Building the Kantorovich potential of three electrons on 8 sites of a Lieb lattice

A finite lattice model has three electrons, at most one per site. The sites are A (1,0), B (0,1), C (1,1), D (2,1), E (3,1), F (1,2), G (3,2), H (1,3):

    A
  B C D E
    F   G
    H

The gate-screened pair energy 100(1/r − 1/√(r² + 16)) is rounded to w = 76, 47, 28, 23, 15, 13, 12 at squared distances r² = 1, 2, 4, 5, 8, 9, 10. The mean occupations are ρ = A 0.3, B 0.3, C 0.55, D 0.55, E 0.3, F 0.5, G 0.25, H 0.25. A plan is a mixture of configurations (lists of occupied sites) with these means, and V is the least mean repulsion of any plan. No quantum state with these occupations has less.

The pair energies are
   B  C  D  E  F  G  H
A 47 76 47 23 28 15 13
B    76 28 13 47 12 23
C       76 28 76 23 28
D          76 47 47 23
E             23 76 15
F                28 76
G                   23

Given any potential u on the sites, call a configuration's repulsion minus its sum of u its net energy. If c is the lowest of the 56 net energies, averaging gives V ≥ c + Σ u_i ρ_i. Start from u = 0. The lowest configurations are AEH, AGH, BEH, so V ≥ c = 23 + 13 + 15 = 51.

If every lowest configuration has at most k electrons in a set S, but ρ(S) > k, raising u on S by δ gains δ(ρ(S) − k), until a fuller configuration ties. Each step scans many sets for an S with a large gain. It lists the configurations that are lowest, then one that ties with them soonest and its present net energy.
1. S = CDF has ρ = 1.6 but gets none from AEH, AGH, BEH. AFG has 1 there, at 71, so δ = 20. Now u = (0, 0, 20, 20, 0, 20, 0, 0), c = 51, V ≥ 83.
2. S = CDF has ρ = 1.6 but gets at most 1 from AEH, AFG, AGH, BEH, CEH. ADF has 2 there, at 122 − 20 − 20 = 82, so δ = 31. Now u = (0, 0, 51, 51, 0, 51, 0, 0), c = 20, V ≥ 101.6.
3. S = ABC has ρ = 1.15 but gets at most 1 from ADF, AFG, BDF, CEH, DFG. BCG has 2 there, at 111 − 51 = 60, so δ = 40. Now u = (40, 40, 91, 51, 0, 51, 0, 0), c = −20, V ≥ 107.6.
4. S = DEG has ρ = 1.1 but gets 1 from ADF, AFG, BCG, BDF, CEH. BDG has 2 there, at 87 − 40 − 51 = −4, so δ = 16. Now u = (40, 40, 91, 67, 16, 51, 16, 0), c = −36, V ≥ 109.2.
5. S = CDEFG has ρ = 2.15 but gets 2 from ADF, AFG, BCG, BDF, BDG, CEH. CEF has 3 there, at 127 − 91 − 16 − 51 = −31, so δ = 5. Now u = (40, 40, 96, 72, 21, 56, 21, 0), c = −46, V ≥ 109.95.
6. S = CD has ρ = 1.1 but gets at most 1 from ADF, AFG, BCG, BDF, BDG, CEF, CEH, CFG. CDG has 2 there, at 146 − 96 − 72 − 21 = −43, so δ = 3. Now u = (40, 40, 99, 75, 21, 56, 21, 0), c = −49, V ≥ 110.25.

The lowest configurations can now be mixed into ρ, and such a plan attains the bound:
probability | configuration | repulsion | sum of u
0.3 | ADF | 47 + 28 + 47 = 122 | 171
0.25 | CEH | 28 + 28 + 15 = 71 | 120
0.15 | BCG | 76 + 12 + 23 = 111 | 160
0.15 | BDF | 28 + 47 + 47 = 122 | 171
0.1 | CDG | 76 + 23 + 47 = 146 | 195
0.05 | CEF | 28 + 76 + 23 = 127 | 176
Hence V = 0.3·122 + 0.25·71 + 0.15·111 + 0.15·122 + 0.1·146 + 0.05·127 = 110.25, which is 65.98 below the mean field, Σ_{i<j} w_ij ρ_i ρ_j ≈ 176.23. Relative to that 65.98, the gap was 90% initially, 41% after step 1, 4.0% after step 3 and 0.45% after step 5.

An error in the potential leaves the bound valid, at this price:
change | a lowest configuration | change in c | change in Σ u_i ρ_i | loss
u_C + 5 | BCG | −5 | 2.75 | 2.25
u_C − 5 | ADF | 0 | −2.75 | 2.75
u_F + 5 | ADF | −5 | 2.5 | 2.5
u_F − 5 | BCG | 0 | −2.5 | 2.5
u_B + 5 | BCG | −5 | 1.5 | 3.5
u_B − 5 | ADF | 0 | −1.5 | 1.5
u_G + 5 | BCG | −5 | 1.25 | 3.75
u_G − 5 | ADF | 0 | −1.25 | 1.25